Choosing N-representability conditions beyond P, Q and G: 7 electrons in 8 orbitals of Ni(NH₂)O

Ni(NH₂)O, linear at the metal. It lies in the yz plane. We keep 7 electrons in 8 localized ROHF/def2-SVP orbitals of the quartet, and freeze the other 38. Filled in the mean field: 1 = dyz(Ni), 2 = px(N). Half filled: 3 = d(Ni), 4 = py(O), 5 = dxz(Ni). Empty: 6 = outer dyz(Ni), 7 = outer hybrid(Ni), 8 = outer sd(Ni). Outer orbitals lie beyond the valence shells.

H = Σ h_pq E_pq + ½ Σ (pq|rs)(E_pq E_rs − δ_qr E_ps), where E_pq = a_p†a_q + b_p†b_q, and a and b annihilate up and down electrons. Our bounds are for this finite model, defined by these rounded integrals, with h_pq = h_qp, (pq|rs) = (qp|rs) = (rs|pq) and all others zero. Repulsion integrals under 10 were replaced by their mean field. All energies are in millihartree.
h11 = −4444, h22 = −2316, h33 = −4314, h44 = −2265, h55 = −4297, h66 = −1922, h77 = −1856, h88 = −1765, h14 = 305, h16 = 656, h25 = 362, h27 = 34, h38 = 599, h46 = −227, h57 = 561
(11|11) = 992, (11|22) = 297, (11|33) = 928, (11|44) = 352, (11|55) = 916, (11|66) = 647, (11|77) = 552, (11|88) = 583, (22|22) = 585, (22|33) = 292, (22|44) = 164, (22|55) = 308, (22|66) = 304, (22|77) = 355, (22|88) = 266, (33|33) = 951, (33|44) = 337, (33|55) = 892, (33|66) = 618, (33|77) = 539, (33|88) = 598, (44|44) = 751, (44|55) = 349, (44|66) = 335, (44|77) = 271, (44|88) = 295, (55|55) = 994, (55|66) = 607, (55|77) = 579, (55|88) = 553, (66|66) = 518, (66|77) = 448, (66|88) = 460, (77|77) = 476, (77|88) = 405, (88|88) = 463
(13|13) = 22, (14|14) = 29, (15|15) = 38, (16|16) = 128, (25|25) = 25, (27|27) = 35, (35|35) = 41, (36|36) = 11, (38|38) = 116, (46|46) = 21, (56|56) = 11, (57|57) = 101, (67|67) = 17, (68|68) = 15, (78|78) = 11
(11|14) = −110, (11|16) = −232, (11|25) = −94, (11|27) = −16, (11|38) = −199, (11|46) = 72, (11|57) = −196, (22|14) = −22, (22|25) = 47, (22|27) = 55, (22|57) = 16, (33|14) = −102, (33|16) = −211, (33|25) = −91, (33|27) = −16, (33|38) = −201, (33|46) = 66, (33|57) = −192, (44|14) = 56, (44|16) = −13, (44|25) = −26, (44|27) = −12, (44|38) = −15, (44|46) = −44, (44|57) = −17, (55|14) = −99, (55|16) = −214, (55|25) = −103, (55|27) = −12, (55|38) = −199, (55|46) = 63, (55|57) = −223, (66|14) = −50, (66|16) = −84, (66|25) = −49, (66|27) = −19, (66|38) = −78, (66|46) = 37, (66|57) = −85, (77|14) = −47, (77|16) = −68, (77|25) = −40, (77|27) = −23, (77|38) = −69, (77|46) = 27, (77|57) = −63, (88|14) = −47, (88|16) = −79, (88|25) = −46, (88|27) = −18, (88|38) = −63, (88|46) = 34, (88|57) = −80
(13|68) = 11, (14|16) = 43, (14|25) = 12, (14|38) = 36, (14|46) = −16, (14|57) = 33, (15|17) = −10, (15|56) = −14, (15|67) = 15, (16|25) = 28, (16|38) = 104, (16|46) = −23, (16|57) = 92, (17|56) = 10, (25|27) = 17, (25|38) = 26, (25|57) = 32, (35|37) = −16, (35|58) = −15, (35|78) = 12, (38|46) = −21, (38|57) = 82, (46|57) = −22

How cheaply can we bound the energy E of the lowest quartet to within 1.5? The variational 2-RDM (two-electron reduced density matrix) lower bound, or bootstrap, is a semidefinite program. Its unknowns are the one- and two-body moments (expectation values), and it minimizes ⟨H⟩ under conditions that the true state meets. The moments that it finds, the minimizer, need not be those of any state. They can be taken real, and averaged over spin rotations and the changes of orbitals' signs that leave H unchanged. For an open shell, averaging over rotations makes the program smaller but the bound weaker. We start with the sum rules ⟨N⟩ = 7, ⟨E_pq N⟩ = 7⟨E_pq⟩ and ⟨S²⟩ = 15/4, and with ⟨O†O⟩ ≥ 0 for every O that removes two electrons (the P condition), adds two (Q) or moves one (G). At each step we try further conditions, going on to larger ones, up to a limit, if none gains much. We shortlist them by their results, and from that list keep the cheapest that meets the target, or else the cheapest that gains at least two thirds as much as the best.

For orbital 1, say, α1 = a1†a1, β1 = b1†b1, α1′ = 1 − α1, n1 = E11, m1 = 2 − n1, q1 = n1 − 1, S1 is its spin, and z1, s1 and d1 project on zero, single and double occupation. A configuration lists the number of electrons in each orbital. The upper bound comes from a trial state, here the lowest quartet eigenvector, at −14311.72. Its main configurations, with their weights rounded down, are 22111000 98.6%, 21112000 0.40%, 12011101 0.17%, 02111200 0.13%, 12110110 0.12%, 21111010 0.11%. Numbers are computed in floating point unless they are called proved. Proved bounds are rounded outwards. Unproved energies and gains can be off by 1 in their last digit, as we round them so that they add up. Working uses the printed numbers, an expectation value given without working uses the unrounded moments, and a 0 may be a small number rounded.

Step 1. P, Q and G give −14322.06, which leaves a gap of 10.34. We show a few of the moments, rounded, in units of 10⁻⁴. We mostly pick ones that differ a lot from the trial state's, or that a test below depends on.
moment | meaning | trial state | minimizer
d7 | outer hybrid(Ni) doubly occupied | 2 | 20
m2 | holes in px(N) | 75 | 202
q3 | excess electrons in d(Ni) | −30 | 112
m2n7 | holes in px(N) times electrons in outer hybrid(Ni) | 22 | 112
m2q4 | holes in px(N) times excess electrons in py(O) | 6 | −19
E51E42 | electrons from dyz(Ni) to dxz(Ni) and from px(N) to py(O) | 247 | 461
E61E83 | electrons from dyz(Ni) to outer dyz(Ni) and from d(Ni) to outer sd(Ni) | −584 | −808
Against the trial state, the minimizer changes the terms of H that move no electrons by +9.8. Among the others, it saves most on moving two electrons from dyz(Ni) and d(Ni) to outer dyz(Ni) and outer sd(Ni) (−4.7), then two electrons from d(Ni) and dxz(Ni) to outer hybrid(Ni) and outer sd(Ni) (−4.5), then two electrons from dyz(Ni) and dxz(Ni) to outer dyz(Ni) and outer hybrid(Ni) (−2.3).

Erdahl's T1 condition is ⟨O†O + OO†⟩ ≥ 0 for any sum O of products of three annihilators. The three-body terms cancel. T2 is like T1, but for products of a creator followed by two annihilators. The negative eigenvalues of the whole T1 matrix, over spin orbitals, add up to −792 in those units, with most weight on products of the orbitals 126 (7%), 228 (4%), 226 (4%) and 237 (3%). Those of T2 add up to −3288, led by 7†57 (3%), 7†17 (2%), 6†16 (2%) and 1†26 (2%).

To find the numbered tests, we scan thousands of simple inequalities at the minimizer, and pick a few that it breaks, favouring short ones with a large estimated gain. For contrast, we sometimes add one that it meets.

(1) This tests the amplitude for moving two electrons from dyz(Ni) and px(N) to py(O) and dxz(Ni) with the T2 operators u = E24a4 and v = E51a4, writing (u,v) for ⟨u†v + vu†⟩.
(u,u) = ⟨½ − ½ q4 − ½ s4 + ½ m2q4⟩ = 5000 − ½(12) − ½(9987) + ½(−19) = −9, which is already impossible
(v,v) = ⟨½ + ½ q4 − ½ q5 − ½ m1q4 + ½ m1q5 − ½ q4q5 − 2 S1·S5⟩ = 5000 + ½(12) − ½(73) − ½(−5) + ½(32) − ½(−1) − 2(11) = 4966.5
(u,v) = ⟨½ E51E42⟩ = ½(461) = 230.5
For O = 20u − v, (O,O) = 400(−9) + 4966.5 − 40(230.5) = −7853.5, which is impossible. The trial state gives 1849. Mixing in 7853.5/9702.5 ≈ 81% of the trial state would repair it, so alone it can close at most that much of the gap.

(2) X = m2 − n7, or 2 less the electrons in px(N) and outer hybrid(Ni), takes integer values, so X² ≥ X.
⟨X⟩ = ⟨m2 − n7⟩ = 202 − 59 = 143
⟨X²⟩ = ⟨m2 + n7 + 2 z2 + 2 d7 − 2 m2n7⟩ = 202 + 59 + 2(25) + 2(20) − 2(112) = 127
⟨½X(X − 1)⟩ = ½(127) − ½(143) = −8, which is impossible. The trial state gives 21.5.

(3) W = 3 S5·S7 − S4·S7 vanishes unless outer hybrid(Ni) has an unpaired electron. If only orbital 5 has one too, W ≥ −9/4, and if only 4 has, W ≥ −¼. If both have, W is ½ in the quartet and −½ ± ½√13 in the doublets. So, rounding down, W ≥ −(19/8) s7.
⟨(19/8) s7 + 3 S5·S7 − S4·S7⟩ = (19/8)(19) + 3(−33) − 7 ≈ −61, which is impossible. The trial state gives 53. So alone it can close at most 61/114 ≈ 54% of the gap.

T2′ extends T2 by letting each of its two squares add its own single annihilators, on any of the same orbitals, to O. Braces limit O to some orbitals. Three sets in braces give the orbitals for each of O's three factors. Doublet or quartet limits O to that spin. We can ask that a few orbitals have a positive reduced density matrix, with only the electron numbers and spins that the other orbitals can complete. Its higher moments are new unknowns, shared with any other condition on those orbitals.
A condition's cost is its number of Lagrange multipliers: one for an equation or inequality, and r(r + 1)/2 for each spin block with r rows, which makes 6304 for P, Q and G. Its least eigenvalue is that of its matrix at the current minimizer, in the moments' units, with a row for each distinct product of operators. Its gain is the rise in the bound when we add it and solve again. A density matrix has a row for each allowed state. Higher moments are chosen to make the least eigenvalue as large as possible, even where kept conditions share them.
To search for good orbitals for a type of condition, we estimate the gains of many choices, solve with up to three of the most promising, and list the best. Other candidates may just take the orbitals of a numbered test. In all we solve with 30 conditions, and list 12. From a long list like this one we also drop some at random, but never the best of all.
condition | cost | least eigenvalue | gain
(1) alone | 1 | – | 0.14
(3) alone | 1 | – | 0.27
density matrix of {2,7} | 15 | −1.1 | 0.08
T2 on {2,5}†{4}{1,4} | 24 | −21 | 0.25
(2) for every choice of orbitals | 28 | – | 0.10
T1 on {6}{1,2,4}{1,2,4,5,6} | 192 | −28 | 0.28
T1 on {1,4,6}{1,4,6}{2,3,4,5,8} | 994 | −29 | 1.11
quartet T2 on {1,2,5,7}†{4,5,7}{1,2,5,6,7} | 1176 | −16 | 0.91
density matrices of {1,2,4,6} and {1,5,6,7} | 1756 | −0.71 | 3.03
T1 on {2,4,6}{1,3,4,6}{1,4,5,8} | 2656 | −29 | 1.17
T1 on {1,2,4,5,6,7} | 2695 | −31 | 2.12
T2′ on {1,2,4,6,7}†{2,5,7}{5,6,7} | 3868 | −22 | 1.20
We keep the density matrices of {1,2,4,6} and {1,5,6,7}, and the gap falls to 7.31.

Step 2.
moment | meaning | trial state | minimizer
m1 | holes in dyz(Ni) | 88 | 171
q3 | excess electrons in d(Ni) | −30 | 66
m1q3 | holes in dyz(Ni) times excess electrons in d(Ni) | −21 | 76
S4·S5 | spin correlation of py(O) and dxz(Ni) | 2474 | 2481
E61E83 | electrons from dyz(Ni) to outer dyz(Ni) and from d(Ni) to outer sd(Ni) | −584 | −803

The negative eigenvalues of T1 add up to −573, led by 228 (5%), 457 (4%), 238 (4%) and 145 (4%).

(4) The spin of py(O) can couple to dxz(Ni) only while that holds one electron, and S4·S5 is −¾ in a singlet and ¼ in a triplet. So S4·S5 ≤ ¼ s5.
⟨¼ s5 − S4·S5⟩ = ¼(9900) − 2481 = −6, which is impossible. The trial state gives 5.6.

(5) This tests the spins and occupations of dyz(Ni), d(Ni) and outer dyz(Ni) with the T1 operators u = a1b3a6, v = b1a3a6 and w = a1a3b6.
(u,u) = ⟨α1β3α6 + α1′β3′α6′⟩ = ⟨¼ m1 + ¼ n6 − ¼ m1q3 − ¼ m1n6 + ¼ q3n6 − ⅓ S1·S3 + ⅓ S1·S6 − ⅓ S3·S6⟩ = 0
(v,v) = ⟨β1α3α6 + β1′α3′α6′⟩ = ⟨¼ m1 + ¼ n6 − ¼ m1q3 − ¼ m1n6 + ¼ q3n6 − ⅓ S1·S3 − ⅓ S1·S6 + ⅓ S3·S6⟩ = 27
(w,w) = ⟨α1α3β6 + α1′α3′β6′⟩ = ⟨¼ m1 + ¼ n6 − ¼ m1q3 − ¼ m1n6 + ¼ q3n6 + ⅓ S1·S3 − ⅓ S1·S6 − ⅓ S3·S6⟩ = 36
(u,v) = ⟨−a1†b3†b1a3⟩ = ⟨⅔ S1·S3⟩ = 12
(u,w) = ⟨−a3†b6†b3a6⟩ = ⟨⅔ S3·S6⟩ = 3
(v,w) = ⟨−a1†b6†b1a6⟩ = ⟨⅔ S1·S6⟩ = −23
For O = 3u − 2v − w, (O,O) = 9(0) + 4(27) + 36 − 12(12) − 6(3) + 4(−23) = −110, which is impossible. The trial state gives 54.

A triangle inequality says that the probabilities of an occupation pattern on three spin orbitals and of its opposite have a nonnegative sum.
We solve with 9 conditions, and list 7.
condition | cost | least eigenvalue | gain
T1 on {1,3,6} | 37 | −8.8 | 0.13
(4) for every choice of orbitals | 56 | – | 0.05
density matrix of {1,3,6} | 104 | −0.76 | 0.17
density matrices of {2,4,5}, {2,5,7}, {3,4,8} and {4,5,7} | 416 | −1.7 | 1.39
all triangle inequalities | 1120 | −3.2 | 0.03
T1 on {1,3,4,5,6,8} | 2695 | −13 | 0.49
T1 on {3,5,6}{3,7,8}{1,2,4,6,8} | 3564 | −13 | 0.77
We keep the density matrices of {2,4,5}, {2,5,7}, {3,4,8} and {4,5,7}, and the gap falls to 5.92.

Step 3.
moment | meaning | trial state | minimizer
m1 | holes in dyz(Ni) | 88 | 158
q3 | excess electrons in d(Ni) | −30 | 44
m1q3 | holes in dyz(Ni) times excess electrons in d(Ni) | −21 | 65
S3·S8 | spin correlation of d(Ni) and outer sd(Ni) | 0 | −23
E61E83 | electrons from dyz(Ni) to outer dyz(Ni) and from d(Ni) to outer sd(Ni) | −584 | −783

The negative eigenvalues of T1 add up to −401, led by 136 (6%), 238 (4%), 133 (4%) and 356 (4%). Those of T2 add up to −1452, led by 1†26 (2%), 3†28 (2%), 8†18 (2%) and 6†16 (2%).

(6) This tests the amplitude for moving two electrons from dyz(Ni) and outer sd(Ni) to d(Ni) and outer dyz(Ni) with the T1 operators u = a1b3a8, v = b1a3a8 and w = a3b3a6.
(u,u) = ⟨α1β3α8 + α1′β3′α8′⟩ = ⟨¼ m1 + ¼ n8 − ¼ m1q3 − ¼ m1n8 + ¼ q3n8 − ⅓ S1·S3 + ⅓ S1·S8 − ⅓ S3·S8⟩ = ¼(158) + ¼(40) − ¼(65) − ¼(38) + ¼(−9) − ⅓(18) + ⅓(0) − ⅓(−23) ≈ 23.2
(v,v) = ⟨β1α3α8 + β1′α3′α8′⟩ = ⟨¼ m1 + ¼ n8 − ¼ m1q3 − ¼ m1n8 + ¼ q3n8 − ⅓ S1·S3 − ⅓ S1·S8 + ⅓ S3·S8⟩ = ¼(158) + ¼(40) − ¼(65) − ¼(38) + ¼(−9) − ⅓(18) − ⅓(0) + ⅓(−23) ≈ 7.8
(w,w) = ⟨α3β3α6 + α3′β3′α6′⟩ = ⟨½ − ½ q3 − ½ s3 + ½ q3n6⟩ = 5000 − ½(44) − ½(9947) + ½(14) = 11.5
(u,v) = ⟨−a1†b3†b1a3⟩ = ⟨⅔ S1·S3⟩ = ⅔(18) = 12
(u,w) = ⟨a3†a6†a8a1⟩ = ⟨⅙ E31E68 − ⅙ E61E38⟩ = ⅙(−35) − ⅙(64) = −16.5
(v,w) = ⟨−a6†b3†b1a8⟩ = ⟨−⅓ E31E68 − ⅙ E61E38⟩ = −⅓(−35) − ⅙(64) = 1
For O = u − v + w, (O,O) = 23.2 + 7.8 + 11.5 − 2(12) + 2(−16.5) − 2(1) = −16.5, which is impossible. The trial state gives 34.

(7) Let T = S3 + S8, the spin of d(Ni) and outer sd(Ni), and R = S − T. They must couple to spin 3/2, so T·S = ½(S² + T² − R²) is 0 if T² = 0, and otherwise has these ranges: T² = ¾, −¾ to 5/4; T² = 2, −3/2 to 5/2. So 5 T² − 3 T·S ≥ 0.
⟨T²⟩ = ⟨¾ s3 + ¾ s8 + 2 S3·S8⟩ = ¾(9947) + ¾(32) + 2(−23) ≈ 7438
⟨T·R⟩ = ⟨S1·S3 + S2·S3 + S3·S4 + S3·S5 + S3·S6 + S3·S7 + S1·S8 + S2·S8 + S4·S8 + S5·S8 + S6·S8 + S7·S8⟩ = 18 + 26 + 2476 + 2472 + 5 + (−1) + 0 + 3 + 0 + (−2) + 2 + 6 = 5005
With T·S = T² + T·R, ⟨5 T² − 3 T·S⟩ = ⟨2 T² − 3 T·R⟩ = 2(7438) − 3(5005) = −139, which is impossible. The trial state gives 0.2.

We solve with 21 conditions, and list 12.
condition | cost | least eigenvalue | gain
(7) alone | 1 | – | 0.54
(6) with any coefficients | 6 | −5.2 | 0.11
(7) for every choice of orbitals | 28 | – | 0.55
density matrix of {1,3,6,8} | 878 | −0.45 | 1.16
all triangle inequalities | 1120 | −0.07 | 0.00
T1 on {3,5,6}{3,7,8}{1,2,4,6,8} | 3564 | −12 | 0.66
quartet T2 on {1,4,6,8}†{1,3,5,6,7,8}{2,3,5,6,7,8} | 3570 | −3.5 | 0.04
T2′ on {2,3,5,7,8}†{1,4,6}{2,3,8} | 6706 | −20 | 0.81
T1 on {1,2,3,5,6,7,8} | 6958 | −10 | 0.86
T2′ on {1,2,3,6,8} | 10455 | −23 | 0.53
all of T1 | 15792 | −16 | 1.41
T2′ on {1,2,3,4,5,6,7,8}†{1,6,8}{1,2,3,5} | 24016 | −29 | 1.71
We keep the density matrix of {1,3,6,8}, and the gap falls to 4.76.

Step 4. The unit is now 10⁻⁵.
moment | meaning | trial state | minimizer
m2 | holes in px(N) | 753 | 1318
q3 | excess electrons in d(Ni) | −295 | 371
s3 | d(Ni) singly occupied | 99705 | 99188
E61E83 | electrons from dyz(Ni) to outer dyz(Ni) and from d(Ni) to outer sd(Ni) | −5837 | −6535
E83E75 | electrons from d(Ni) to outer sd(Ni) and from dxz(Ni) to outer hybrid(Ni) | −2340 | −4641
Against the trial state, the minimizer changes the terms of H that move no electrons by +4.5. Among the others, it saves most on moving two electrons from d(Ni) and dxz(Ni) to outer hybrid(Ni) and outer sd(Ni) (−3.8), then two electrons from dyz(Ni) and d(Ni) to outer dyz(Ni) and outer sd(Ni) (−1.5).

The negative eigenvalues of T1 add up to −3637, led by 228 (6%), 356 (5%), 238 (4%) and 136 (4%). Those of T2 add up to −11862, led by 7†28 (2%), 3†28 (2%), 1†44 (2%) and 4†16 (2%).

(8) Let F be the part of H on outer hybrid(Ni) and outer sd(Ni), with the mean field of electrons outside (2 in orbital 1, 2 in orbital 2, 1 in orbital 3, 1 in orbital 4, 1 in orbital 5), which makes h77 = 1261.5, h88 = 1321 and h78 = 0.
Diagonalizing it for each number of electrons and spin that can occur there, and rounding down to eighths, shows that F is at least: (0, 0) 0, (1, ½) 1261.5, (2, 0) 2997.75, (2, 1) 2976.5, (3, ½) 5119, (4, 0) 7702.
With X = n7 + n8 and T = S7 + S8, it follows that F ≥ L = 1029 X + 224 X² + 11 T². This is a subsystem constraint.
As plain numbers, the minimizer has ⟨F⟩ = 13.394, ⟨X⟩ = 0.00921, ⟨X²⟩ = 0.01683 and ⟨T²⟩ = 0.00769, so ⟨F − L⟩ = 13.394 − 1029(0.00921) − 224(0.01683) − 11(0.00769) ≈ 0.062, so it holds. The trial state gives 0.15.

condition | cost | least eigenvalue | gain
(8) alone | 1 | – | 0.00
T2′ on {2,3,5,7,8}†{2,3,5,8}{2,3,7,8} | 9150 | −145 | 0.31
all of T1 | 15792 | −155 | 0.96
quartet T2 | 25200 | −28 | 0.09
We keep all of T1, and the gap falls to 3.80.

Step 5. The unit is now 10⁻⁴.
moment | meaning | trial state | minimizer
m1 | holes in dyz(Ni) | 88 | 144
m2 | holes in px(N) | 75 | 128
q3 | excess electrons in d(Ni) | −30 | 26
E61E83 | electrons from dyz(Ni) to outer dyz(Ni) and from d(Ni) to outer sd(Ni) | −584 | −634
E83E75 | electrons from d(Ni) to outer sd(Ni) and from dxz(Ni) to outer hybrid(Ni) | −234 | −444

The negative eigenvalues of T2 add up to −203, led by 6†16 (6%), 1†44 (3%), 2†26 (3%) and 1†26 (3%).

condition | cost | least eigenvalue | gain
T2′ on {2,3,5,7,8}†{2,3,5,8}{2,3,7,8} | 9150 | −3.2 | 0.05
T2 on {1,2,3,4,5,6,7}†{1,5,6,7}{1,2,4,5,6,8} | 45402 | −12 | 0.98
We keep T2 on {1,2,3,4,5,6,7}†{1,5,6,7}{1,2,4,5,6,8}, and the gap falls to 2.82.

Step 6.
moment | meaning | trial state | minimizer
m1 | holes in dyz(Ni) | 88 | 180
q3 | excess electrons in d(Ni) | −30 | 69
s3 | d(Ni) singly occupied | 9970 | 9896
E83 | an electron from d(Ni) to outer sd(Ni) | 51 | 71
E83E75 | electrons from d(Ni) to outer sd(Ni) and from dxz(Ni) to outer hybrid(Ni) | −234 | −383

The negative eigenvalues of T2 add up to −88, led by 1†44 (7%), 6†16 (5%), 4†16 (4%) and 8†36 (4%).

condition | cost | least eigenvalue | gain
T2′ on {2,3,5,7,8}†{2,3,5,8}{2,3,7,8} | 9150 | −1.5 | 0.02
T2 on {1,2,3,5,6,7,8}†{1,2,3,4,6}{1,4,6,7,8} | 50239 | −6.7 | 0.39
We keep T2 on {1,2,3,5,6,7,8}†{1,2,3,4,6}{1,4,6,7,8}, and the gap falls to 2.43.

In one more step we solve with 3 conditions, but the one that we would keep narrows the gap by only 1%. We stop without it.

These six additions cost 114483, and fall short of the target. Leaving out each addition in turn would lose 0.43, 0.64, 0.18, 0.61, 0.40 and 0.39. For comparison, P, Q and G would leave 6.82 with all of T1 at a cost of 15792, or 0.44 with all of T2′ at a cost of 164856.

For the member of the multiplet with Sz = S, which S₊ annihilates, instead of the average over rotations, P, Q and G alone would cost 18200 and leave an energy gap of 1.62.

For the conditions that we kept, the Lagrange multipliers write H as a constant plus terms with nonnegative expectation values (a sum-of-squares certificate, too long to print). Rounding them and the trial state, checking in exact arithmetic and rounding the result outwards proves −14314.15 ≤ E ≤ −14311.71.
Evaluating the certificate in the trial state shows where the remaining gap is, rounded so as to add up: 0.08 in P, 0.49 in G, 0.21 in the density matrices of {1,2,4,6} and {1,5,6,7}, 0.16 in the density matrices of {2,4,5}, {2,5,7}, {3,4,8} and {4,5,7}, 0.25 in the density matrix of {1,3,6,8}, 0.50 in all of T1, 0.35 in T2 on {1,2,3,4,5,6,7}†{1,5,6,7}{1,2,4,5,6,8} and 0.39 in T2 on {1,2,3,5,6,7,8}†{1,2,3,4,6}{1,4,6,7,8}. The other condition has under 0.01.